Four neutrons in the 0j15/2 shell with pairing and a quadrupole force: bounds on the lowest I = 0 level

Four neutrons occupy one j = 15/2 orbit, a finite basis of 16 states. In MeV,
H = −5 n₀ − 0.86 n₂ − 0.56 n₄ − 0.17 n₆ + 0.22 n₈ + 0.48 n₁₀ + 0.43 n₁₂ − 0.14 n₁₄,
where n_J counts the pairs of angular momentum J = 0, 2, …, 14. The pair energies are those of a quadrupole–quadrupole attraction, rounded, with a further 4 MeV of attraction for J = 0. Bound E, the lowest of the three levels with total spin I = 0.

After allowing for any numerical error, bounds are rounded outwards (lower ones down, upper ones up), and the certificate's collected terms down. Gaps and percentages come from the printed numbers.

⟨H⟩ depends only on the mean n_J ≥ 0, so minimizing it under any conditions that every state obeys bounds E from below. There are 4·3/2 = 6 pairs, so E ≥ 6·(−5) = −30. Written as a sum over pairs, I² fixes X = 6 n₂ + 20 n₄ + 42 n₆ + 72 n₈ + 110 n₁₀ + 156 n₁₂ + 210 n₁₄ at I(I + 1) + 4·2·j(j + 1) = 510. These sum rules give −18.20, at n₀ = 25/7 and n₁₄ = 17/7.

The square of the rank-k multipole operator (k = 2, …, 15) can't be negative. Recoupled into pairs, it is G_k = 4 + 2 Σ R_k(J) n_J ≥ 0, with R_k(J) = −16{15/2 15/2 J; 15/2 15/2 k} (a 6j symbol). With v particles unpaired (the seniority), the quasi-spin Casimir gives n₀ = (4 − v)(14 − v)/32. The levels divide into 1 with v = 0 and 2 with v = 4, so n₀ ≤ 7/4.

Of these 15 inequalities the minimum violates eight. Each step imposes the violated one that raises the bound most. Only the closest runners-up are named, and bounds come from the unrounded minima.
1. G₁₅ ≈ 4 − 2 n₀ − 1.3725 n₂ − 0.5635 n₄ − 0.1342 n₆ − 0.0175 n₈ − 0.0011 n₁₀ − 3×10⁻⁵ n₁₂ − 2×10⁻⁷ n₁₄ is −3.14 there. Imposing G₁₅ ≥ 0 gives E ≥ −9.93, at n₀ ≈ 1.856, n₆ ≈ 2.144 and n₁₄ ≈ 2.000. In its place, n₀ ≤ 7/4 would give −10.70, G₃ (which was −4.5) would give −11.57 and G₇ (which was −4.0) would give −12.08.
2. G₁₃ ≈ 4 − 2 n₀ + 0.4471 n₂ + 0.474 n₄ − 0.7567 n₆ − 0.5047 n₈ − 0.0927 n₁₀ − 0.0054 n₁₂ − 0.0001 n₁₄ is −1.33 there. Imposing G₁₃ ≥ 0 gives E ≥ −9.34, at n₀ ≈ 1.665, n₄ ≈ 0.8520, n₆ ≈ 1.420 and n₁₄ ≈ 2.063. In its place, G₇ (which was −1.7) would give −9.45, n₀ ≤ 7/4 would give −9.60 and G₅ (which was −0.21) would give −9.84.
3. G₇ ≈ 4 − 2 n₀ + 0.0706 n₂ + 0.7365 n₄ − 0.6279 n₆ + 0.0953 n₈ + 0.3192 n₁₀ − 0.4519 n₁₂ − 0.3395 n₁₄ is −0.29 there. Imposing G₇ ≥ 0 gives E ≥ −9.27, at n₀ ≈ 1.70, n₄ ≈ 0.830, n₆ ≈ 0.955, n₈ ≈ 0.547 and n₁₄ ≈ 1.97. In its place, G₃ (which was −0.11) would give −9.31.
4. G₅ = 4 − (25194 n₀ + 9386 n₂ − 8758 n₄ − 7462 n₆ + 6738 n₈ + 4914 n₁₀ − 9438 n₁₂ + 11154 n₁₄)/12597 is −0.29 there. Imposing G₅ ≥ 0 gives E ≥ −9.25, at n₀ ≈ 1.6662, n₄ ≈ 0.91496, n₆ ≈ 1.0929, n₈ ≈ 0.30897 and n₁₄ ≈ 2.0169.
5. G₃ = 4 − (881790 n₀ + 642694 n₂ + 194470 n₄ − 236642 n₆ − 400722 n₈ − 164970 n₁₀ + 294294 n₁₂ + 248430 n₁₄)/440895 is −0.0050 there. Imposing G₃ ≥ 0 gives E ≥ −9.24, at n₀ ≈ 1.666, n₄ ≈ 0.9133, n₆ ≈ 1.094, n₈ ≈ 0.3113 and n₁₄ ≈ 2.016.
Now all 15 hold, and G₁₅ and G₁₃ are no longer tight. For a certificate, subtract the conditions with rounded multipliers, collect terms, and give all 6 pairs the lowest coefficient:
H ≥ H − 0.493 G₇ − 0.542 G₅ − 0.917 G₃ − 0.0101 (X − 510)
≥ −2.657 − 1.096 n₀ + 0.785 n₂ − 1.098 n₄ − 1.098 n₆ − 1.098 n₈ − 0.921 n₁₀ − 0.717 n₁₂ − 1.098 n₁₄
≥ −2.657 − 6·1.098 ≥ −9.25. The unrounded certificate, which isn't printed, proves the stronger −9.24.
Leaving out one group at a time, the linear program falls to −10.70 without the odd-rank G_k, and can spare seniority or the even-rank G_k.

Trial states in this sector bound E from above. The one of seniority 0, with n_J ≈ 1.75, 0.18, 0.32, 0.46, 0.61, 0.75, 0.89, 1.04, gives E ≤ −8.42. One of greatest G₂, with n_J ≈ 0.99, 0.06, 1.73, 1.08, 0.13, 0.01, 0.01, 1.99, gives E ≤ −6.42. The best I = 0 vector in 86 determinants (20 ms), with n_J ≈ 1.71, 0.08, 0.59, 0.62, 0.53, 0.50, 0.62, 1.34, gives E ≤ −8.61. The best vector's excess of 0.64 MeV over −9.25 comes from the certificate's terms (multiplier times value in the unrounded state), led by 0.381·0.623 for n₁₂ (37%), 1.883·0.0812 for n₂ (24%), 0.177·0.503 for n₁₀ (14%), 0.542·0.106 for G₅ (9%) and 0.493·0.109 for G₇ (8%). The other 8% is rounding and smaller terms.

For O of the form a†a†a† (T1) or a†a†a (T2), the three-body terms of O†O + OO† ≥ 0 cancel, which leaves 40 matrix conditions on the n_J, of size ≤ 8. Step 5 violates 20, above all T2 at rank 9/2. That one implies −62 n₀ + 17 n₂ + 99 n₄ + 49 n₆ + 16 n₈ + 41 n₁₀ + 104 n₁₂ − 42 n₁₄ ≥ 0, where step 5 has −39, and this cut alone gives −9.04. With all 40, a minimum (uncertified) has n_J ≈ 1.68, 0.002, 0.82, 0.70, 0.55, 0.24, 0.44, 1.57.
conditions | E ≥ | gap | time
sum rules | −18.20 | 109% | <1 ms
linear program | −9.24 | 7.2% | 2 ms
+ T1 | −9.24 | 7.2% | 30 ms
+ T2 | −8.78 | 1.9% | 90 ms
Gaps to the upper bound are shares of the 8.81 MeV of binding below 0.20, the mean energy of all states. So −8.78 ≤ E ≤ −8.61 MeV, with the lower bound from the T2 row, whose own certificate isn't printed.

Nearby spins have these numbers of levels, two lower bounds and upper bound.
I | levels | linear program | + T1, T2 | E ≤
0 | 3 | −9.24 | −8.78 | −8.61
2 | 4 | −5.76 | −5.55 | −4.93
3 | 2 | −2.76 | −2.51 | −0.85
4 | 6 | −5.72 | −5.52 | −3.72
5 | 3 | −2.72 | −2.47 | −0.71
6 | 7 | −5.67 | −5.48 | −3.49
7 | 4 | −2.66 | −2.41 | −0.50
8 | 7 | −5.60 | −5.36 | −3.47
The ground state lies at or below −8.61. Run on all 23 possible spins, listed or not, the linear program proves that it has I = 0, the least bound among the rest being −5.76 at I = 2.